The order of the levels of a Coulomb-plus-logarithmic potential for bottomonium

In the continuum in three dimensions, H = −0.2∇² + V(r), in GeV and GeV⁻¹, for two quarks of mass 5, with V(r) = −0.1/r + 0.6 ln r. A level's label starts with its number of radial nodes plus one. In what order do the lowest levels come, and how short a proof does each step have?

Bounds are rounded outwards (lower ones down, upper ones up), and each staircase's heights away from the curve that it bounds, sometimes with an extra margin. Gaps between levels come from the printed numbers.

At a fixed energy ε, w = √r times the radial function obeys w″ = Qw in the variable ln r, with Q = (ℓ + ½)² + 5r²(V − ε). By Sturm's theorem its zeros count the sector's levels below ε, and raising Q can only remove zeros. So a staircase above Q can prove that one level is below ε, and a staircase below Q that the next is above. The table lists consecutive levels from a validated integration, with the running number of states, not counting spin. It then gives the uncertified kinetic energy, the gap to the next level, between the middles of their intervals and relative to the lower one's kinetic energy, a separating ε, and the fewest steps found for the two staircases, with at most 60 each and round radii.

level | E between | states | ⟨T⟩ | gap | ε | steps
1s | 0.1708 and 0.1709 | 1 | 0.367 | 115% | 0.4 | 6 + 3
1p | 0.5930 and 0.5931 | 4 | 0.332 | 37% | 0.65 | 12 + 15
2s | 0.7161 and 0.7162 | 5 | 0.332 | 36% | 0.8 | 14 + 7
1d | 0.8372 and 0.8373 | 10 | 0.321 | 26% | 0.88 | 11 + 16
2p | 0.9201 and 0.9202 | 13 | 0.321 | 25% | 0.96 | 20 + 28
3s | 1.00181 and 1.00182 | 14 | 0.322 | 2.6% | – | none found
1f | 1.01010 and 1.01011 | 21 | 0.316 | 20% | 1.04 | 11 + 15
2d | 1.0723 and 1.0724 | 26 | 0.315 | 20% | 1.1 | 22 + 23
3p | 1.1342 and 1.1343 | 29 | 0.316 | – | – | –

Two of these pairs of staircases are written out below. On a step of height ±k², let a be k times its length in ln r. Then y = w′/w becomes k(y + k tanh a)/(k + y tanh a) for +k², and k(y − k tan a)/(k + y tan a) for −k². A finite first step starts w at y = k, and the last step adds a zero if it's entered with y < −k. A wall is an infinitely high step, which starts w at zero or ends the count. Each row gives the radius where a step ends, its height (proved in interval arithmetic), a, the new y and the zeros so far. The proof itself uses unrounded a and y.

For 1p < 0.65, Q = 2.25 − 0.5r − 3.25r² + 3r² ln r, and a staircase above Q must give at least one zero:
r | height | a | y | zeros
0.46 | 2.26 | – | 1.503 | 0
0.69 | 0.84 | 0.3716 | 1.155 | 0
0.87 | −0.17 | 0.09557 | 0.8796 | 0
1.05 | −0.96 | 0.1843 | 0.5971 | 0
1.25 | −1.69 | 0.2267 | 0.2688 | 0
1.5 | −2.4 | 0.2825 | −0.1721 | 0
2.2 | −3.07 | 0.6711 | −1.695 | 0
2.55 | −1.89 | 0.2030 | −2.651 | 0
2.95 | 0.74 | 0.1253 | −4.132 | 0
3.5 | 6.73 | 0.4435 | −9.068 | 0
5 | 39.21 | 2.233 | 7.100 | 1
∞ | wall | – | – | 1

For 2s > 0.65, Q = 0.25 − 0.5r − 3.25r² + 3r² ln r, and a staircase below Q must give at most one zero:
r | height | a | y | zeros
0.075 | 0.15 | – | 0.3873 | 0
0.15 | −0.03 | 0.1201 | 0.2886 | 0
0.22 | −0.24 | 0.1876 | 0.1759 | 0
0.295 | −0.5 | 0.2074 | 0.02572 | 0
0.37 | −0.79 | 0.2013 | −0.1548 | 0
0.45 | −1.12 | 0.2072 | −0.3892 | 0
0.56 | −1.6 | 0.2766 | −0.8199 | 0
0.69 | −2.18 | 0.3082 | −1.567 | 0
0.89 | −3.05 | 0.4445 | −4.189 | 0
2.55 | −5.49 | 2.466 | −0.9511 | 1
2.95 | −3.9 | 0.2878 | −1.791 | 1
3.3 | −1.27 | 0.1263 | −2.423 | 1
3.9 | 2.21 | 0.2483 | −3.417 | 1
5.2 | 10.96 | 0.9524 | −4.098 | 1
∞ | 43.5 | – | k ≈ 6.595 | 1

For 1f < 1.04, Q = 12.25 − 0.5r − 5.2r² + 3r² ln r, and a staircase above Q must give at least one zero:
r | height | a | y | zeros
1.4 | 12.26 | – | 3.501 | 0
1.9 | 3.34 | 0.5581 | 2.247 | 0
2.25 | −0.52 | 0.1219 | 1.562 | 0
2.6 | −2.88 | 0.2454 | 0.9241 | 0
3 | −4.82 | 0.3142 | 0.1854 | 0
4 | −6.38 | 0.7266 | −1.934 | 0
4.5 | −3.92 | 0.2332 | −3.130 | 0
5.1 | 1.58 | 0.1573 | −4.799 | 0
5.9 | 13.65 | 0.5383 | −8.252 | 0
7.5 | 56.02 | 1.796 | 26.90 | 1
∞ | wall | – | – | 1

For 2d > 1.04, Q = 6.25 − 0.5r − 5.2r² + 3r² ln r, and a staircase below Q must give at most one zero:
r | height | a | y | zeros
0.73 | 2.6 | – | 1.612 | 0
0.98 | 0.7 | 0.2464 | 1.238 | 0
1.15 | −0.7 | 0.1338 | 0.9385 | 0
1.3 | −1.9 | 0.1690 | 0.6301 | 0
1.45 | −3.1 | 0.1923 | 0.2687 | 0
1.6 | −4.3 | 0.2041 | −0.1564 | 0
1.8 | −5.8 | 0.2837 | −0.8751 | 0
2.05 | −7.6 | 0.3585 | −2.166 | 0
2.35 | −9.5 | 0.4210 | −5.173 | 0
4.4 | −13.2 | 2.279 | −0.3484 | 1
4.9 | −10.6 | 0.3504 | −1.601 | 1
5.4 | −6.6 | 0.2496 | −2.682 | 1
6 | −0.6 | 0.08161 | −3.830 | 1
6.8 | 9.5 | 0.3858 | −4.966 | 1
∞ | 28.3 | – | k ≈ 5.320 | 1